Sums of squares for the gap of a qubit chain with a matrix-product ground state

On an infinite chain with the states |0⟩, |1⟩, Ω has amplitudes ⋯A(s₁)A(s₂)⋯, where
A(0) = [[0,1,0], [0,0,−2], [−3,0,0]]
A(1) = [[0,0,2], [−3,0,0], [0,−2,0]]
In H = Σhᵢ, each h projects 4 adjacent sites on the kernel of their density matrix in Ω. Bound the bulk gap Δ.

All bounds are rounded outwards (lower ones down, upper ones up).

The entries of A(s₁)A(s₂)A(s₃)A(s₄) give the 4-site states that occur in Ω:
(1,1): −12|0011⟩ + 9|0101⟩ + 18|0110⟩ + 18|1001⟩ + 36|1010⟩ − 24|1100⟩
(1,2): 6|0000⟩ + 12|0111⟩ + 24|1011⟩ − 16|1101⟩ + 12|1110⟩
(1,3): 12|0001⟩ − 8|0010⟩ + 6|0100⟩ + 12|1000⟩ + 24|1111⟩
(2,1): −18|0001⟩ − 36|0010⟩ + 24|0100⟩ − 18|1000⟩ − 36|1111⟩
(2,2): −24|0011⟩ + 16|0101⟩ − 12|0110⟩ − 12|1001⟩ + 9|1010⟩ + 18|1100⟩
(2,3): −12|0000⟩ − 24|0111⟩ + 18|1011⟩ + 36|1101⟩ − 24|1110⟩
(3,1): −18|0000⟩ − 36|0111⟩ + 24|1011⟩ − 18|1101⟩ − 36|1110⟩
(3,2): −12|0001⟩ + 9|0010⟩ + 18|0100⟩ − 12|1000⟩ − 24|1111⟩
(3,3): 18|0011⟩ + 36|0101⟩ − 24|0110⟩ − 24|1001⟩ + 16|1010⟩ − 12|1100⟩
They span 9 of 16 dimensions. Products of length 4 span all 3×3 matrices and 6 sites have exactly 9 zero-energy states. So on any longer stretch those differ only by their end indices, and Ω is the infinite chain's only one. The range of h, split into the parts P that it does not mix, is the orthogonal complement, spanned by these vectors:
P₁: |0111⟩ − |1110⟩; 2|0000⟩ − |0111⟩
P₂: |0001⟩ − |1000⟩; |0001⟩ + |1000⟩ − |1111⟩
P₃: |0110⟩ − |1001⟩; 4|0011⟩ − 66|0101⟩ − 31|0110⟩ − 32|1001⟩ + 48|1010⟩ − 2|1100⟩; 70|0011⟩ + 30|0101⟩ + 39|0110⟩ + 38|1001⟩ + 42|1010⟩ + 97|1100⟩

The transfer map E(X) = ΣA(s)XA(s)ᵀ is [[0,1,4], [9,0,4], [9,4,0]] on X₁₁,X₂₂,X₃₃ and [[0,−2,−6], [6,0,6], [−3,−4,0]] on X₁₂,X₂₃,X₃₁ (likewise transposed). From (x + 5)(x + 4)(x − 9)(x³ + 18x − 180)² = 0 its top eigenvalue is λ = 9, with left eigenvector L = diag(13, 5, 8) and right R = diag(5, 9, 9). The next in modulus is 6.26e^(±0.62πi), so the correlation length is 2.75.

One site has density matrix [[73,0], [0,109]]/182. A single mode Σₓe^(ikx)(Oₓ − ⟨O⟩)Ω is orthogonal to Ω, so Δ is at most its energy f/S, where f and S are the Fourier sums over all x of ⟨O₀†HOₓ⟩ and of the connected Cₓ = ⟨O₀†Oₓ⟩. Cₓ and S come from unrounded values. Leaving out each O that repeats a bound:
O | ⟨O⟩ | C₀, C₁, C₂ | f | k | S | Δ ≤
|0⟩⟨0| | 73/182 | 0.240, −0.0241, 0.0158 | 0.5375 + 0.001884 cos k + 0.07352 cos 2k − 0.09954 cos 3k | 2π/3 | 0.2302 | 1.74
|0⟩⟨1| | 0 | 109/182, −61/819, −20/273 | 1.03 − 0.0962 cos k − 0.0429 cos 2k + 0.00655 cos 3k | 2π/3 | 0.957 | 1.16
|1⟩⟨0| | 0 | 73/182, −61/819, −20/273 | 0.543 − 0.101 cos k − 0.0137 cos 2k − 0.00946 cos 3k | 2π/3 | 0.759 | 0.779
Optimizing a plane wave of one tensor B that replaces the A's on 1, 2, 3, 4, 5, 6 sites (9, 18, 36, 72, 144, 288 parameters, 1 s) gives Δ ≤ 0.357, 0.337, 0.325, 0.288, 0.287, 0.283 at k = π.

Lower bounds. Let εₘ be the least nonzero level of m consecutive terms with open ends. Terms more than 3 apart commute, so their products are ≥ 0, and ‖h‖ ≤ 1. Squaring the block and adding its translates, as Knabe did, then gives Δ ≥ (mεₘ − 3²)/(m − 3), which no length below makes positive. More flexibly, a semidefinite program makes Σᵢⱼhᵢhⱼ/(m − |i − j|) − γΣhᵢ/m + Y⊗1 − 1⊗Y ≥ 0 on the block, where Y acts on the excited states of m − 1 terms, within each class of strings that they connect. Over all translates Y cancels and only distant products are missing, so H² ≥ γH and Δ ≥ γ.
m | largest matrix | εₘ ≥ | unknowns in Y | γ | seconds
4 | 43 | 0.1945 | 532 | fails (≈ −0.36) | 0.3
5 | 86 | 0.1893 | 2420 | fails (≈ −0.0095) | 5
6 | 171 | 0.1954 | – | not run | 0.06
7 | 342 | 0.2129 | – | not run | 0.3

So Δ ≤ 0.283, and none of these lower bounds is positive. A ring of 14 sites has gap 0.268 (uncertified).